Two electrons on a ring with two barriers

Two electrons (ħ = m = 1) move in the continuum on a ring of circumference 8, with −4 ≤ x ≤ 4, in the potential v(x) = 0.5χ[−1.5, −0.5] + χ[0.75, 1.25], where χ is 1 on its interval and 0 elsewhere. They have the softened Coulomb repulsion w(r) = 1/√(r² + 1) along the chord r = (8/π)|sin(πΔx/8)|. E is the lowest singlet without flux. What does a flux Φ of half a quantum do?

Bounds, including those on w and one-electron levels, are rounded outwards (lower ones down, upper ones up). Tabulated gaps come from the printed numbers.

The lowest one-electron levels are:
Φ | orbital | free wavenumber | energy to first order in v | certified at least
0 | 1 | 0 | 0 + 0.125 | 0.078
0 | 2, 3 | ±(1/4)π | 0.308 + 0.125 ± 0.005 | 0.403, 0.460
0 | 4, 5 | ±(1/2)π | 1.234 + 0.125 ± 0.096 | 1.261, 1.456
½ | 1, 2 | ±(1/8)π | 0.077 + 0.125 ± 0.087 | 0.103, 0.258
Dropping w gives E ≥ 2 × 0.078 = 0.156, and w ≥ w(8/π) ≥ 0.365 raises that to 0.521.

A preliminary trial state gives E ≤ 0.72. Bazley's inequality w ≥ P[P(w + c)⁻¹P]⁻¹P − c holds for any projection P and shift c > 0. If P keeps the orbital products with energy under the cutoff 0.72 + c, all others stay at or above 0.72, and a finite matrix gives the bound. For the orbitals (1,1) alone, ⟨w⟩ ≈ 0.617 would become 1/0.7788 − 0.7 ≈ 0.584 at c = 0.7. The cutoff 1.42 keeps seven singlets and gives 0.709. The final trial state's main configurations in the first eight orbitals have these uncertified weights.
orbitals | energy | in that matrix's lowest state | in the final trial state
(1,1) | 2 × 0.078 = 0.156 | 0.9029 | 0.9001
(1,3) | 0.078 + 0.460 = 0.538 | 0.0487 | 0.0498
(2,2) | 2 × 0.403 = 0.806 | 0.0347 | 0.0356
(3,3) | 2 × 0.460 = 0.920 | 0.0134 | 0.0137
(3,4) | 0.460 + 1.261 = 1.721 | left out | 0.0003
all others | – | 0.0003 | 0.0005

Rayleigh–Ritz gives upper bounds, and gaps are relative to w's effect, 0.554.
c | cutoff | states | lower | upper | gap | time
0.7 | 1.42 | 7 | 0.7098 | 0.7114 | 0.29% | 40 ms
3 | 3.72 | 21 | 0.710445 | 0.710527 | 0.015% | 40 ms
10 | 10.72 | 56 | 0.710467 | 0.710481 | 0.0025% | 40 ms
At the fixed cutoff 3.72, c = 0.15 gives 0.710201, c = 1.5 gives 0.710397, c = 3 gives 0.710445 and c = 3.3 gives only the omitted states' 3.72 − 3.3 = 0.42. Altogether 0.710467 ≤ E ≤ 0.710481. Even without w, the enclosures of the orbital energies would leave a gap of 7.8×10⁻⁶.

The same method encloses the other states.
state | bound without w | main orbitals and weight | lower | upper | minus E
lowest triplet at Φ = 0 | 0.481 | (1,2), 99% | 0.920756 | 0.920770 | [0.210275, 0.210303]
lowest singlet at Φ = ½ | 0.206 | (1,1), 87% | 0.8087250 | 0.8087334 | [0.0982440, 0.0982664]
lowest triplet at Φ = ½ | 0.361 | (1,2), 99% | 0.793803 | 0.793820 | [0.083322, 0.083353]
The flux raises the ground state by between 0.083322 and 0.083353. The ground state is a singlet at Φ = 0 and a triplet at Φ = ½.

Other repulsions give:
w | ground state at Φ = 0 | at Φ = ½ | shift
0.1/√(r² + 1) | singlet [0.21735, 0.21737] | singlet [0.27272, 0.27273] | [0.05535, 0.05538]
0.25/√(r² + 1) | singlet [0.30635, 0.30637] | singlet [0.36929, 0.36931] | [0.06292, 0.06296]
0.5/√(r² + 1) | singlet [0.44820, 0.44822] | singlet [0.52394, 0.52395] | [0.07572, 0.07575]
1.5/√(r² + 1) | singlet [0.95131, 0.95134] | triplet [1.00515, 1.00517] | [0.05381, 0.05386]